A Delsarte–Yudin test of an eigenspace embedding of the triangular graph T(14) as a ground state of 1/r⁶ on S⁷⁶

N = 91 classical particles lie on the unit sphere in ℝ⁷⁷, and r is the chord between two. The energy E sums 1/r⁶ over all 4095 pairs, and E₀ is its minimum. The candidate is the vertices of the triangular graph T(14), which is distance-regular with intersection array {24, 11; 1, 4}, projected on the eigenspace −2 of its adjacency matrix and normalized.

Bounds are rounded outwards (lower ones down, upper ones up). Unlike other decimals, differences from a bound (also as percentages) use its printed value.

A vertex has 24, 66 others at graph distances 1, 2. The eigenvalue equation for the inner products t_i at distance i reads 24t₁ = −2, 1 + 12t₁ + 11t₂ = −2t₁, so they are −1/12, 1/66. Their squares sum to 13/11 over all vertices, which confirms the dimension 91/(13/11) = 77.

With t = x·y = 1 − r²/2, a pair has f(t) = 1/(2 − 2t)³. The zonal polynomials of S⁷⁶ are P₁ = t, P₂ = (77t² − 1)/76, P₃ = (79t³ − 3t)/76, … Decimals are calculated from unrounded values, and then rounded.
t | partners n | f | P₂ | P₃
−1/12 | 24 | 216/2197 | −67/10944 | 353/131328
1/66 | 66 | 35937/274625 | −389/30096 | −0.00059447
So E/N = ½ Σ n f = 1509921/274625. The candidate's structure factors S_k = 1 + Σ n P_k are S₁ = 0, S₂ = 0, S₃ = 678847/662112, so it's a 2-design. Any configuration's S_k are sums of squares, and for h = Σ c_k P_k,
2E/N = 91c₀ − h(1) + Σ n (f − h) + Σ_(k≥1) c_k S_k.
A bound needs h ≤ f and c₁, c₂, … ≥ 0.

Interpolating f at its own −1/12, −1/12, 1/66, 1/66 gives Newton coefficients 216/2197, 7776/28561, 0.590677, 1.03204, and h = 0.134699 + 0.414458 P₁ + 0.737346 P₂ + 0.992853 P₃. It proves E₀/N ≥ 4.9891, and misses the candidate by (c₃S₃)/2 ≈ 0.509.

In an ideal 2-design, the 90 partners would have Σt = −1, Σt² = 2/11. Radau quadrature puts them at −1 and the root of 979t + 9, that is at −1, −0.0092, with weights 0.17, 89.83. Let h touch f nearby. The divided differences of f at −1, −1/100, −1/100 are
order 0: 1/64, 0.121324, 0.121324
order 1: 0.106766, 0.360368
order 2: 0.256163
Newton's products expand as
t + 1 = 1 + P₁
(t + 1)(t + 1/100) = 177/7700 + (101/100) P₁ + (76/77) P₂
So h = 0.12828 + 0.365491 P₁ + 0.252836 P₂. The slack f − h = (625/416241604)(t + 1)(t + 1/100)²(312607 − 442404t + 170601t²)/(1 − t)³ is nonnegative on [−1, 1). Hence E₀/N ≥ (91c₀ − h(1))/2 ≈ (91 × 0.12828 − 0.746607)/2, and
5.4634 ≤ E₀/N ≤ 5.4982.

These bounds differ by 0.0348, which is 5.7% of the 0.612 saved over random positions. Of the slack, 70.6% comes from t = −1/12 and 29.4% from t = 1/66.

Lower degrees give 5.441 (degree 1, contacts at −0.011).